Solvable potentials from below for a three-term power-law potential in two dimensions

(a) A particle in two dimensions has H = −∇² + V with V = r³/2 + 4r + 4/r² (ħ²/2m = 1). E₀ < E₁ < … are its levels among radial states. Bound the first levels from below, each by its own solvable potential, and enclose the spacing E₁ − E₀.
(b) A particle in two dimensions has H = −∇² + V with V = r³/2 + 4r + 8/r² (ħ²/2m = 1). E₀ < E₁ < … are its levels with angular momentum ℓ = 1. The rest is as in (a).

Bounds are rounded outwards (lower ones down, upper ones up). Percentages and bounds on E₁ − E₀ come from the rounded numbers as printed.

(a) Here ∇²ψ = ψ″ + ψ′/r, with weight r.

By the min–max principle, V ≥ V₀ + C everywhere puts each level at least C above the matching level of V₀. The best V₀ can differ for each n.

Level n = 0. The isotonic potential V₀ = 25r²/9 + 4/r² has levels eₙ = (5/3)(4n + 6). Since
  V − V₀ = r³/2 − 25r²/9 + 4r = (1/2)r(r − 25/9)² + 23r/162 ≥ 0
min–max gives E₀ ≥ 10.

Level n = 1. The isotonic potential V₀ = 729r²/256 + 4/r² has levels eₙ = (27/16)(4n + 6). Since
  V − V₀ + 1/6 = r³/2 − 729r²/256 + 4r + 1/6 = (1/2)r(r − 23/8)² + (7/256)(r − 17/7)² + 29/5376 ≥ 0
min–max gives E₁ ≥ 135/8 − 1/6 = 401/24.

Level n = 2. With the same comparison to V₀ = 729r²/256 + 4/r², min–max gives E₂ ≥ 189/8 − 1/6 = 563/24.

Upper bounds. The eigenvalues of H on any two-dimensional subspace, its Ritz values, lie above E₀ and E₁ in turn. Take φ = r⁶ e^(−5r) and the orthogonal χ = (r − 7/5)φ. Matrix elements are taken as (g, Hh) = ∫(g′h′ + Vgh). Averaging over the normalized φ², ⟨rⁿ⁺¹⟩/⟨rⁿ⟩ = (n + 14)/10, so ⟨1/r²⟩ = 25/39, ⟨1/r⟩ = 10/13, ⟨r⟩ = 7/5, ⟨r²⟩ = 21/10, ⟨r³⟩ = 84/25, ⟨r⁴⟩ = 714/125 and ⟨r⁵⟩ = 6426/625. Then
  (φ, Hφ) = ⟨r³/2 + 4r + 25 − 60/r + 40/r²⟩ = 42/25 + 28/5 + 25 − 600/13 + 1000/39 = 11473/975
  (φ, Hχ) = ⟨r⁴/2 − 7r³/10 + 4r² + 97r/5 − 100 + 130/r − 56/r²⟩ = 357/125 − 294/125 + 42/5 + 679/25 − 100 + 100 − 1400/39 = 812/4875
  (χ, Hχ) = ⟨r⁵/2 − 7r⁴/5 + 249r³/50 + 69r²/5 − 3304r/25 + 284 − 1232/(5r) + 392/(5r²)⟩ = 3213/625 − 4998/625 + 10458/625 + 1449/50 − 23128/125 + 284 − 2464/13 + 1960/39 = 124349/48750
  ‖χ‖² = ⟨r² − 14r/5 + 49/25⟩ = 21/10 − 98/25 + 49/25 = 7/50
The Ritz values solve (E − 11473/975)(E − 124349/6825) = 188384/950625, so E₀ ≤ 6822/455 − √((22019/6825)² + 188384/950625) < 11.8 and E₁ ≤ 6822/455 + √((22019/6825)² + 188384/950625) < 18.3.

So 10.0 ≤ E₀ ≤ 11.8 and 16.7 ≤ E₁ ≤ 18.3, which gives 4.9 ≤ E₁ − E₀ ≤ 8.3. Numerically (not certified) the levels are 11.49, 17.80 and 24.29, so the lower bounds 10.0, 16.7 and 23.4 miss by 24%, 17% and 14% of the first spacing.

(b) Writing ψ = re^(iθ)f(r) makes f a radial function in 4 dimensions, with ∇²f = f″ + 3f′/r and weight r³.

Level n = 0. The isotonic potential V₀ = 25r²/9 + 8/r² has levels eₙ = (5/3)(4n + 8). Since
  V − V₀ = r³/2 − 25r²/9 + 4r = (1/2)r(r − 25/9)² + 23r/162 ≥ 0
min–max gives E₀ ≥ 40/3.

Level n = 1. The isotonic potential V₀ = 25281r²/10000 + 19701/(2500r²) has levels eₙ = (159/100)(4n + 199/25). Since
  r²(V − V₀ − 19/10) = r⁵/2 − 25281r⁴/10000 + 4r³ − 19r²/10 + 299/2500 = (r − 1/2)²[(r − 17/8)²(r/2 + 969/10000) + 73r/80000 + 5471/640000] + (1/128)(r − 1)² + r/80000 + 83/320000 ≥ 0
min–max gives E₁ ≥ 47541/2500 + 19/10 = 52291/2500.

Level n = 2. The isotonic potential V₀ = 729r²/256 + 8/r² has levels eₙ = (27/16)(4n + 8). Since
  V − V₀ + 1/6 = r³/2 − 729r²/256 + 4r + 1/6 = (1/2)r(r − 23/8)² + (7/256)(r − 17/7)² + 29/5376 ≥ 0
min–max gives E₂ ≥ 27 − 1/6 = 161/6.

Upper bounds. Take φ = r⁶ e^(−5r) and the orthogonal χ = (r − 8/5)φ. Averaging over the normalized φ², ⟨rⁿ⁺¹⟩/⟨rⁿ⟩ = (n + 16)/10, so ⟨1/r²⟩ = 10/21, ⟨1/r⟩ = 2/3, ⟨r⟩ = 8/5, ⟨r²⟩ = 68/25, ⟨r³⟩ = 612/125, ⟨r⁴⟩ = 5814/625 and ⟨r⁵⟩ = 11628/625. Then
  (φ, Hφ) = ⟨r³/2 + 4r + 25 − 60/r + 44/r²⟩ = 306/125 + 32/5 + 25 − 40 + 440/21 = 38851/2625
  (φ, Hχ) = ⟨r⁴/2 − 4r³/5 + 4r² + 93r/5 − 105 + 146/r − 352/(5r²)⟩ = 2907/625 − 2448/625 + 272/25 + 744/25 − 105 + 292/3 − 704/21 = 2414/13125
  (χ, Hχ) = ⟨r⁵/2 − 8r⁴/5 + 132r³/25 + 61r²/5 − 3494r/25 + 329 − 1568/(5r) + 2816/(25r²)⟩ = 5814/625 − 46512/3125 + 80784/3125 + 4148/125 − 27952/125 + 329 − 3136/15 + 5632/105 = 74569/21875
  ‖χ‖² = ⟨r² − 16r/5 + 64/25⟩ = 68/25 − 128/25 + 64/25 = 4/25
The Ritz values solve (E − 38851/2625)(E − 74569/3500) = 1456849/6890625, so E₀ ≤ 379111/21000 − √((68303/21000)² + 1456849/6890625) < 14.77 and E₁ ≤ 379111/21000 + √((68303/21000)² + 1456849/6890625) < 21.34.

So 13.33 ≤ E₀ ≤ 14.77 and 20.91 ≤ E₁ ≤ 21.34, which gives 6.14 ≤ E₁ − E₀ ≤ 8.01. Numerically (not certified) the levels are 14.685, 21.054 and 27.617, so the lower bounds 13.33, 20.91 and 26.83 miss by 21%, 2.3% and 12% of the first spacing.